16 strictly correlated dipoles in a dome-shaped dot

In the continuous plane, 16 dipoles have a density ρ ∝ (1 − r²/4) for r < 2. Pairs at distance d repel with w = 1/d³. V is the least mean repulsion of any plan, a joint distribution of the 16 positions with density ρ.

Bounds on V are rounded outwards (lower ones down, upper ones up), and percentages come from the printed numbers unless stated otherwise.

A first bound uses only ∫r²ρ = 16·(4/3) = 64/3. As Σ_{i<j} d² = 16Σ|r_i|² − |Σr_i|², the mean d² of the 120 pairs is at most (2/15)·(64/3) ≈ 2.84, and since w is falling and convex in d², V is at least 120 times w at that d²: V ≥ 25.0.

Upper bounds. The mean number N(r) within r is 1, 2, … at r = 0.356, 0.508, 0.628, 0.732, 0.827, 0.915, 1.00, 1.08, 1.16, 1.25, 1.33, 1.41, 1.51, 1.61, 1.73. Cut ρ into 1600 thin annuli of equal weight, deal them into 100 equally likely configurations, optimize each one's angles and rotate it at random. Placing dipoles at N(r) = t, 1 + t, 2 + t, … for 0 < t < 1 gives V ≤ 95.82, the zigzag t, 2 − t, 2 + t, 4 − t, 4 + t, … gives 94.89, and annealing the deal gives 94.04 (7 s).

Lower bounds. Suppose w ≥ g = u(r) + u(r′) + Σ_{l≤L} K_l(r, r′) cos lθ at all radii and mutual angles θ, where each kernel K_l is positive semidefinite. Summed over all pairs and self-pairs, its term is a sum of squared multipole moments, which average at least those of ρ (zero for l > 0). So V ≥ 15∫ρu + ½∬ρρK₀ − ½Σ∫ρK_l(r, r). A semidefinite program finds g in 20 radial splines, and interval arithmetic checks it everywhere, lowering it slightly where needed. Gaps to the best plan are relative to its repulsion:
L | unknowns | V ≥ | gap | time | g at r = r′ = 1.1
0 | 210 | 25.36 | 73% | 4 s | 0.094
1 | 420 | 50.16 | 47% | 7 s | 0.262 + 0.319 cos θ
2 | 630 | 68.22 | 27% | 8 s | 0.508 + 0.777 cos θ + 0.363 cos 2θ
3 | 840 | 80.27 | 15% | 9 s | 0.797 + 1.276 cos θ + 0.782 cos 2θ + 0.315 cos 3θ
4 | 1050 | 87.33 | 7.1% | 10 s | 1.119 + 1.859 cos θ + 1.262 cos 2θ + 0.701 cos 3θ + 0.273 cos 4θ
6 | 1470 | 92.77 | 1.4% | 14 s | 1.606 + 2.696 cos θ + 1.963 cos 2θ + 1.266 cos 3θ + 0.718 cos 4θ + 0.340 cos 5θ + 0.110 cos 6θ
8 | 1890 | 93.34 | 0.74% | 20 s | 1.749 + 2.938 cos θ + 2.172 cos 2θ + 1.448 cos 3θ + 0.865 cos 4θ + 0.455 cos 5θ + 0.195 cos 6θ + 0.060 cos 7θ + 0.008 cos 8θ
12 | 2730 | 93.38 | 0.70% | 39 s | 1.741 + 2.922 cos θ + 2.153 cos 2θ + 1.438 cos 3θ + 0.857 cos 4θ + 0.449 cos 5θ + 0.191 cos 6θ + 0.061 cos 7θ + 0.008 cos 8θ + 0.002 cos 9θ + 0.003 cos 10θ + 0.005 cos 11θ + 0.002 cos 12θ

So 93.38 ≤ V ≤ 94.04. What follows is uncertified. In the best plan, multipole fluctuations account for 4% of the unrounded gap (l = 0), 6% (l = 1), 5% (l = 2), 6% (l = 3), 4% (l = 4), 3% (l = 5), 3% (l = 6) and 3% (l = 8). The rest is any other l, w − g on the plan's pairs, and discretization.

The bound's derivative approximates the Kantorovich potential v = δV/δρ; a trap −v would balance the repulsion. The last three columns are averages over the best plan, for a dipole at r and for the count within r:
r | N(r) | ρ | v − v(1.9) | outward force | distance to nearest neighbour | count's variance
0.16 | 0.20 | 2.5 | 26.2 | 5.7 | 0.65 | 0.2
0.28 | 0.62 | 2.5 | 25.4 | 8.2 | 0.65 | 0.2
0.54 | 2.25 | 2.4 | 22.6 | 15 | 0.67 | 0.5
0.72 | 3.88 | 2.2 | 19.7 | 18 | 0.66 | 0.4
0.87 | 5.48 | 2.1 | 16.9 | 20 | 0.69 | 0.4
1 | 7.00 | 1.9 | 14.2 | 22 | 0.71 | 0.4
1.1 | 8.22 | 1.8 | 12.0 | 22 | 0.72 | 0.8
1.3 | 10.66 | 1.5 | 7.79 | 19 | 0.76 | 1.4
1.4 | 11.84 | 1.3 | 5.96 | 17 | 0.78 | 0.4
1.6 | 13.93 | 0.92 | 2.95 | 13 | 0.85 | 0.9
1.8 | 15.42 | 0.48 | 0.808 | 8.9 | 0.93 | 0.5
1.9 | 15.85 | 0.25 | 0 | 7.3 | 0.99 | 0.1

How closely the rounded series for g follow w at r = r′ = 1.1:
θ | w | L = 1 | L = 2 | L = 4 | L = 12
15° | 42.232 | 0.570 | 1.573 | 4.640 | 7.959
30° | 5.417 | 0.538 | 1.362 | 3.223 | 4.291
45° | 1.676 | 0.488 | 1.057 | 1.665 | 1.663
60° | 0.751 | 0.422 | 0.715 | 0.580 | 0.702
75° | 0.416 | 0.345 | 0.395 | 0.148 | 0.416
90° | 0.266 | 0.262 | 0.145 | 0.130 | 0.261
105° | 0.188 | 0.179 | −0.007 | 0.177 | 0.187
120° | 0.145 | 0.103 | −0.062 | 0.123 | 0.145
150° | 0.104 | −0.014 | 0.017 | 0.004 | 0.104
180° | 0.094 | −0.057 | 0.094 | 0.094 | 0.078

Each program's dual is a relaxed pair distribution. In any plan 16 + 2⟨Σ_{i<j} cos lθ⟩ is a mean square, but these distributions need to keep it nonnegative only for l ≤ L:
l | L = 1 | L = 2 | L = 4 | L = 12 | plan
1 | 0.5 | 0.1 | 0.6 | 0.5 | 0.4
2 | −217 | 1.3 | 0.5 | 1.5 | 1.6
3 | 58 | −205 | 0.7 | 0.6 | 0.6
4 | 237 | 71 | 8 | 1.4 | 2.7
5 | −51 | 36 | −158 | 11 | 9
6 | −183 | 204 | 87 | 9 | 10